Lattice gas on a chain with the infinite-range repulsion 1296/r⁴, altered at short range

Each site of an infinite chain holds at most one classical particle, and every pair at distance r costs V(r) = 1296/r⁴, except that V(1) = 16 and V(4) = 16. Bound the least energy per site, E₀, over all configurations of density θ = 1/5, 5/11, 6/11 or 3/5.

Bounds, including those on the terms of a sum, are rounded outwards (lower ones down, upper ones up). Gaps come from the printed bounds.

Number the particles along the chain. The distance from one to its k-th successor is an integer with mean k/θ. If a potential U is convex, Jensen's inequality says that it costs least when that distance takes only the two nearest integers. Summing over k gives Hubbard's lower bound.

Here V = 16, 81, 16, 16, 2.0736, 1, … is not convex, as its second difference is −130 at r = 2 and −13.9264 at r = 4. The greatest convex U below V differs from it in U(2) = 12.5184, U(3) = 9.0368 and U(4) = 5.5552.

Another bound treats distances below R exactly, by a linear program over the frequencies of R-site windows. The positive tail can be dropped, or kept as a convex potential by extending it linearly inwards. For R = 5 the extension is 6.368, 5.2944, 4.2208 and 3.1472 at r = 1, 2, 3 and 4, which leaves 9.632, 75.7056, 11.7792 and 12.8528 for the windows. Hubbard's bound on the convex part is then added to theirs.

At θ = 1/5, k = 1 costs at least U(5) = 2.0736 per particle. Each further step in k adds 5 to the distances, and all those terms add at least 0.17070. The sum, times θ, gives E₀ ≥ 0.44886. Particles at ⌊k/θ⌋ repeat 10000 and have just these distances, at all of which U = V, so they are a ground state, and the same series, rounded up, gives E₀ ≤ 0.44887.

At θ = 5/11, k = 1 to 5 cost at least (4U(2) + U(3))/5 ≥ 11.8220, (3U(4) + 2U(5))/5 ≥ 4.1625, (2U(6) + 3U(7))/5 ≥ 0.7238, (U(8) + 4U(9))/5 ≥ 0.2213 and U(11) ≥ 0.0885 per particle. Each further 5 in k adds 11 to the distances, and all those terms add at least 0.1098. The sum, times θ, gives E₀ ≥ 7.785. The most even pattern, 10101010100 repeated, has E ≤ 36.170. Domains that repeat 110011000 on 9/22 and 1100110011000 on 13/22 of the chain do better, with E ≤ 12.667. So Hubbard's bound leaves a gap of 39% of that energy. The table gives the lower bounds from windows, with their gaps.

R | tail dropped | tail kept
5 | 11.636 (8.1%) | 12.533 (1.1%)
6 | 12.296 (2.9%) | 12.616 (0.40%)
8 | 12.411 (2.0%) | 12.659 (0.063%)
10 | 12.578 (0.70%) | 12.661 (0.047%)

So 12.661 ≤ E₀ ≤ 12.667.

At θ = 6/11, k = 1 to 6 cost at least (U(1) + 5U(2))/6 ≥ 13.0986, (U(3) + 2U(4))/3 ≥ 6.7157, (U(5) + U(6))/2 = 1.5368, (2U(7) + U(8))/3 ≥ 0.4653, (5U(9) + U(10))/6 ≥ 0.1862 and U(11) ≥ 0.0885 per particle. Each further 6 in k adds 11 to the distances, and all those terms add at least 0.1386. The sum, times θ, gives E₀ ≥ 12.125. The most even pattern, 11010101010 repeated, has E ≤ 48.318. Domains that repeat 1110011001100 on 13/22 and 111001100 on 9/22 of the chain do better, with E ≤ 24.815. So Hubbard's bound leaves a gap of 51%.

R | tail dropped | tail kept
5 | 23.363 (5.9%) | 24.681 (0.54%)
6 | 24.211 (2.4%) | 24.764 (0.21%)
8 | 24.467 (1.4%) | 24.807 (0.032%)
10 | 24.681 (0.54%) | 24.809 (0.024%)

So 24.809 ≤ E₀ ≤ 24.815.

At θ = 3/5, k = 1 to 3 cost at least (U(1) + 2U(2))/3 ≥ 13.6789, (2U(3) + U(4))/3 ≥ 7.8762 and U(5) = 2.0736 per particle. Each further 3 in k adds 5 to the distances, and all those terms add at least 1.3030. The sum, times θ, gives E₀ ≥ 14.959. The most even pattern, 11010 repeated, has E ≤ 47.226. Repeating 11100 does better, with E ≤ 34.298. So Hubbard's bound leaves a gap of 56%.

R | tail dropped | tail kept
5 | 32.200 (6.1%) | 34.225 (0.21%)
6 | 33.444 (2.5%) | 34.225 (0.21%)
8 | 33.952 (1.0%) | 34.294 (0.012%)
10 | 34.094 (0.59%) | 34.294 (0.012%)

So 34.294 ≤ E₀ ≤ 34.298.

The linear programs took 0.6 s.